Inner projections for two particles on a sphere around a magnetic monopole, with Lorentzian repulsion

Two charged particles on a sphere that is pierced evenly by three flux quanta have H = ½(π₁² + π₂²) + V, with V = 10/(1 + r²) along the chord r, for unit radius. The π are kinetic momenta, every Landau level is kept, and there is no Zeeman term. E is the second level with total angular momentum 0, whose states are spatially antisymmetric.

Bounds are rounded outwards (lower ones down, upper ones up). Gaps come from the printed numbers.

Write the state as f(r) times the free state in the lowest Landau level. On f, H = 3/2 + K + V, and means ⟨…⟩ have the weight r⁷ on [0, 2]. Here Krᵏ = ¼k(k + 8) rᵏ − k(k + 6) rᵏ⁻², so Kr² = −16 + 5r² and Kr³ = −27r + (33/4)r³. Its levels are 0, 5, 12, 21, … ⟨Krᵏ⟩ = 0 and ⟨r⟩ = 16/9 give ⟨r²⟩ = 16/5, ⟨r³⟩ = 64/11, ⟨r⁴⟩ = 32/3, ⟨r⁵⟩ = 256/13, ⟨r⁶⟩ = 256/7, ⟨r⁷⟩ = 1024/15 and ⟨r⁸⟩ = 128.

Schwarz's inequality gives V ≥ |g⟩⟨g|/⟨g²/V⟩ for any g. Choosing g = (K − ε)f makes this weaker repulsion solvable: it lifts as many of K's levels above ε as the quadratic form G = ⟨fg⟩ + ⟨g²/V⟩ has negative directions. Try f = 1 − (5/16)r², with Kf = 5 − (25/16)r² and 1/V = (1 + r²)/10:
⟨f²⟩ = ⟨1 − (5/8)r² + (25/256)r⁴⟩ = 1 − 2 + 25/24 = 1/24
⟨(1 + r²)f²⟩ = ⟨1 + (3/8)r² − (135/256)r⁴ + (25/256)r⁶⟩ = 1 + 6/5 − 45/8 + 25/7 = 41/280.
So G = (41/2800)(ε − 5)² − (1/24)(ε − 5), negative from 5.000 to 7.846. Hence E − 3/2 ≥ 7.845.

At ε = 8.077, one of two levels must be lifted:
f = 1 + 0.26r² − 0.31r³
g = −12.237 + 8.37r − 0.80002r² − 0.05363r³
⟨fg⟩ ≈ −0.355934
⟨g²/V⟩ ≈ 0.355857.
G ≈ −0.000077 < 0, so E − 3/2 ≥ 8.077. Bazley's projection on 2, 3, 4, 8 and 16 of K's eigenfunctions gives 7.967, 8.0735, 8.07742, 8.077717093 and 8.077717127.

Building f from the first n of 1, r², r³, …, with Rayleigh–Ritz in the same, encloses E − 3/2. Gaps are relative to V's shift of this level, about 3.08.
n | lower | upper | gap | time
3 | 8.077661 | 8.077731 | 0.0023% | 40 ms
4 | 8.077708 | 8.077719 | 0.00036% | 10 ms
6 | 8.07771686 | 8.07771715 | 9.4×10⁻⁶% | 20 ms
8 | 8.07771712780 | 8.07771712790 | 3.2×10⁻⁹% | 30 ms
So 9.57771712780 ≤ E ≤ 9.57771712790.